Bound states of a tree with four attractive vertices and four leads

The wires are AB, BC, BE, DG, EF, GH, HI of length 1; AD of length 2. Half-infinite leads start at A and I (three of them). A continuous ψ has the energy ∫ψ′² + Σαψ(vertex)², with α = −2 at G; α = −1 at A, D and I; α = 0 at C; α = 1 at B, E, F and H. Count the levels λ = −κ² below the continuum, and bound them.

Bounds on λ and κ are rounded outwards (lower ones down, upper ones up), and for the supersolution κ coth κℓ is rounded down and κ/sinh κℓ up. Percentages and factors come from the printed bounds, and are rounded up.

For given vertex values, named after the vertices, the least energy is approached with ψ linear on the wires and nearly constant on the leads:

A²/2 + 4B² + C² + D²/2 + 3E² + 2F² + 3H² − 2AB − AD − 2BC − 2BE − 2DG − 2EF − 2GH − 2HI
= (C − B)² + 2(F − E/2)² + (5/2)(E − 2B/5)² + (13/5)(B − 5A/13)² + (3/26)(A − 13D/3)² − (5/3)(D + 3G/5)² + (3/5)(G − 5H/3)² + (4/3)(H − 3I/4)² − (3/4)I².

With two negative squares, there are exactly two negative levels.

Cutting every wire at its midpoint lowers all levels, and forcing ψ = 0 at a vertex's neighbours raises the lowest. Either way, each attractive vertex is left at the centre of a star, whose κ solves one equation.

vertex | cut star | pinned star
A | κ[1 + tanh(κ/2) + tanh(κ)] = 1, κ ≤ 0.562 | unbound: Σ1/ℓ = 3/2 ≥ 1
D | κ[tanh(κ/2) + tanh(κ)] = 1, κ ≤ 0.888 | unbound: Σ1/ℓ = 3/2 ≥ 1
G | κ[2 tanh(κ/2)] = 2, κ ≤ 1.544 | unbound: Σ1/ℓ = 2 ≥ 2
I | κ[3 + tanh(κ/2)] = 1, κ ≤ 0.317 | unbound: Σ1/ℓ = 1 ≥ 1

So λ₁ ≥ −2.39. No pinned star binds, though the network does.

For given vertex values, the least energy plus κ²∫ψ² is a quadratic form. Its matrix Q has the diagonal α + κ×(leads) + Σκ coth κℓ and the off-diagonals −κ/sinh κℓ. At κ = 1.07, (κ coth κℓ, κ/sinh κℓ) is (1.355, 0.832) for ℓ = 1; (1.100, 0.256) for ℓ = 2. Rounded down and applied to (2, 1, 1, 12, 1, 1, 20, 5, 2), Q gives

A: 2.525×2 − 0.832×1 − 0.256×12 = 1.146
B: 5.065×1 − 0.832×(2 + 1 + 1) = 1.737
C: 1.355×1 − 0.832×1 = 0.523
D: 1.455×12 − 0.256×2 − 0.832×20 = 0.308
E: 3.710×1 − 0.832×(1 + 1) = 2.046
F: 2.355×1 − 0.832×1 = 1.523
G: 0.710×20 − 0.832×(12 + 5) = 0.056
H: 3.710×5 − 0.832×(20 + 2) = 0.246
I: 3.565×2 − 0.832×5 = 2.97

Such a positive vector with no negative row (a supersolution) makes Q positive semidefinite, so λ₁ ≥ −1.1449. In general Q has one negative pivot for each level below −κ². Take the pivots from A to I.

At κ = 1.058 they are 2.50, 4.76, 1.20, 1.41, 3.53, 2.15, 0.201, 0.218, 0.326, and at 1.057 the negative one is I's −0.41, so −1.1194 ≤ λ₁ ≤ −1.1172.
At κ = 0.126 they are 0.642, 2.47, 0.602, −0.266, 3.35, 1.71, 2.42, 2.60, 0.00070, and at 0.125 the negative ones are D's −0.27 and I's −0.0032, so −0.01588 ≤ λ₂ ≤ −0.01562.

Against those upper bounds, κ² of the deepest cut stars overstates the binding energies by at most a factor of 2.2 and a factor of 51, and the supersolution, with κ set just above the numerical ground state's, overstates the first by at most 2.5%.

With R the inverse of the zero-energy form's matrix, changing one α by −1/Rᵥᵥ makes that form singular, and a level passes through zero.

vertex | α | Rᵥᵥ | the count becomes
A | −1 | 26/3 | 3 for α < −29/26 ≈ −1.12
B | 1 | 5/3 | 3 for α < 2/5
C | 0 | 8/3 | 3 for α < −3/8 ≈ −0.375
D | −1 | 0 | 2 for every α
E | 1 | 2/3 | 3 for α < −1/2
F | 1 | 2/3 | 3 for α < −1/2
G | −2 | 5/3 | 3 for α < −13/5
H | 1 | 0 | 2 for every α
I | −1 | −4/3 | 1 for α ≥ −1/4